A particle in a polyomino of 16 squares

· · A B ·
C D E F G
H I J · ·
K L M · ·
N O P · ·

A to P are unit squares. Bound the lowest eigenvalue λ of the continuum −∇² in the lettered region, with ψ = 0 on its walls. Is the five-point finite-difference eigenvalue a bound here?

Bounds are rounded outwards (lower ones down, upper ones up). Gaps and percentages come from the printed bounds.

Enlarging the region lowers λ, so the enclosing 5×5 box gives λ ≥ π²(1/25 + 1/25) ≥ 0.7895. Rounding it into a disc of the same area 16 also lowers it (Faber–Krahn), so λ ≥ 2.4048²π/16 ≥ 1.135. Along a wall-to-wall chord of length ℓ, the kinetic energy is at least π²/ℓ² per unit probability. Summed over the axis-parallel chords through a point, 1/ℓ² is 1/25 + 1/25 = 2/25 in E; 1/25 + 1/16 = 41/400 in C and D; 1/25 + 1/9 = 34/225 in J, M and P; 1/16 + 1/9 = 25/144 in H, I, K, L, N and O; 1/25 + 1/4 = 29/100 in A and F; 1/4 + 1/4 = 1/2 in B; and no less in G. So λ ≥ 2π²/25 ≥ 0.7895.

The inscribed 3×4 rectangle CDEHIJKLMNOP gives λ ≤ 25π²/144 ≤ 1.714. A better trial state mixes the normalized ground states of three rectangles, each extended by zero: u₁ on CDEHIJKLMNOP (3×4, level 1.714), u₂ on ABEF (2×2, level 4.935) and u₃ on CDEFG (5×1, level 10.27). Where they overlap, (∫uᵢuⱼ, ∫∇uᵢ·∇uⱼ) is (0.0231, −0.170) for u₁u₂; (0.175, 0.178) for u₁u₃; (0.442, 1.27) for u₂u₃. These are rounded to the safe side, and ψ = 50u₁ + 3u₂ + u₃ has ∫ψ² ≥ 2537.082 and ∫|∇ψ|² ≤ 4314.105, so λ ≤ 1.701.

Hersch's method gives each shared edge its own number p, and adds p∫ψ² over that edge to the energy on one side and −p∫ψ² on the other, which changes nothing in total. Each square then separates into intervals with these Robin coefficients at their ends (∞ at walls), and λ is at least the lowest square's level. The table gives each interval's two coefficients and its ground state, with rounded constants and coordinates measured within the square, and adds up the exact levels, each rounded down.

square | x ends: ground state | y ends: ground state | level ≥
A | (∞, 0.59): sin(1.88x) | (−1.56, ∞): sinh(1.37(1−y)) | 3.517 − 1.881 = 1.636
B | (−0.59, ∞): sin(1.06(1−x)) | (−0.82, ∞): sin(0.722(1−y)) | 1.133 + 0.520 = 1.653
C | (∞, −0.66): sin(0.976x) | (−0.76, ∞): sin(0.828(1−y)) | 0.953 + 0.686 = 1.639
D | (0.66, 0.06): cos(0.779x − 0.70) | (−0.63, ∞): sin(1.02(1−y)) | 0.607 + 1.031 = 1.638
E | (−0.06, 1.54): sin(0.954(1−x) + 0.55) | (−0.18, 1.56): sin(0.861(1−y) + 0.50) | 0.909 + 0.740 = 1.649
F | (−1.54, 2.88): sinh(1.49(1−x) + 0.57) | (∞, 0.82): sin(1.97y) | −2.224 + 3.864 = 1.640
G | (−2.88, ∞): sinh(2.86(1−x)) | (∞, ∞): sin(πy) | −8.187 + 9.869 = 1.682
H | (∞, −0.64): sin(1.00x) | (0.04, 0.76): cos(0.806y − 0.050) | 1.005 + 0.649 = 1.654
I | (0.64, 0.49): cos(1.01x − 0.56) | (0.08, 0.63): cos(0.781y − 0.10) | 1.027 + 0.609 = 1.636
J | (−0.49, ∞): sin(1.18(1−x)) | (0.08, 0.18): cos(0.502y − 0.16) | 1.382 + 0.252 = 1.634
K | (∞, −0.62): sin(1.03x) | (0.81, −0.04): cos(0.763y − 0.82) | 1.057 + 0.582 = 1.639
L | (0.62, 0.6): cos(1.05x − 0.53) | (0.81, −0.08): cos(0.729y − 0.84) | 1.105 + 0.531 = 1.636
M | (−0.6, ∞): sin(1.05(1−x)) | (0.81, −0.08): cos(0.729y − 0.84) | 1.108 + 0.531 = 1.639
N | (∞, −0.6): sin(1.05x) | (∞, −0.81): sin(0.741y) | 1.108 + 0.548 = 1.656
O | (0.6, 0.6): cos(1.04x − 0.52) | (∞, −0.81): sin(0.741y) | 1.089 + 0.548 = 1.637
P | (−0.6, ∞): sin(1.05(1−x)) | (∞, −0.81): sin(0.741y) | 1.108 + 0.548 = 1.656

Hence λ ≥ 1.634, set by J. Subdividing tightens this. Each row below uses the optimal p on its grid for the lower bound, and Rayleigh–Ritz with piecewise biquadratic functions for the upper one. Graded parts grow as 1:3:5:… from both ends.

parts per side | numbers p | functions | lower | upper | gap/upper | time
1 | 22 | 45 | 1.640 | 1.687 | 2.8% | 7 ms
2 equal | 108 | 217 | 1.662 | 1.683 | 1.2% | 30 ms
4 equal | 472 | 945 | 1.6726 | 1.6807 | 0.48% | 40 ms
8 equal | 1968 | 3937 | 1.6768 | 1.6802 | 0.20% | 0.1 s
8 graded | 1968 | 3937 | 1.6780 | 1.6800 | 0.12% | 0.1 s
16 graded | 8032 | 16065 | 1.67934 | 1.67988 | 0.032% | 0.7 s

The certificate's 1.634 closes 92% of the gap between Faber–Krahn's 1.135 and the upper bound 1.67988.

On a box, the five-point Laplacian always underestimates λ. On this region it gives, in floating point:

spacing | inner points | eigenvalue | verdict
1/2 | 45 | 1.66631 | too low
1/3 | 115 | 1.67729 | too low
1/4 | 217 | 1.68008 | too high
1/6 | 517 | 1.68124 | too high
1/8 | 945 | 1.68127 | too high
1/12 | 2185 | 1.68098 | too high
1/16 | 3937 | 1.68074 | too high
1/24 | 8977 | 1.68044 | too high

It errs on both sides, so it is no bound of either kind.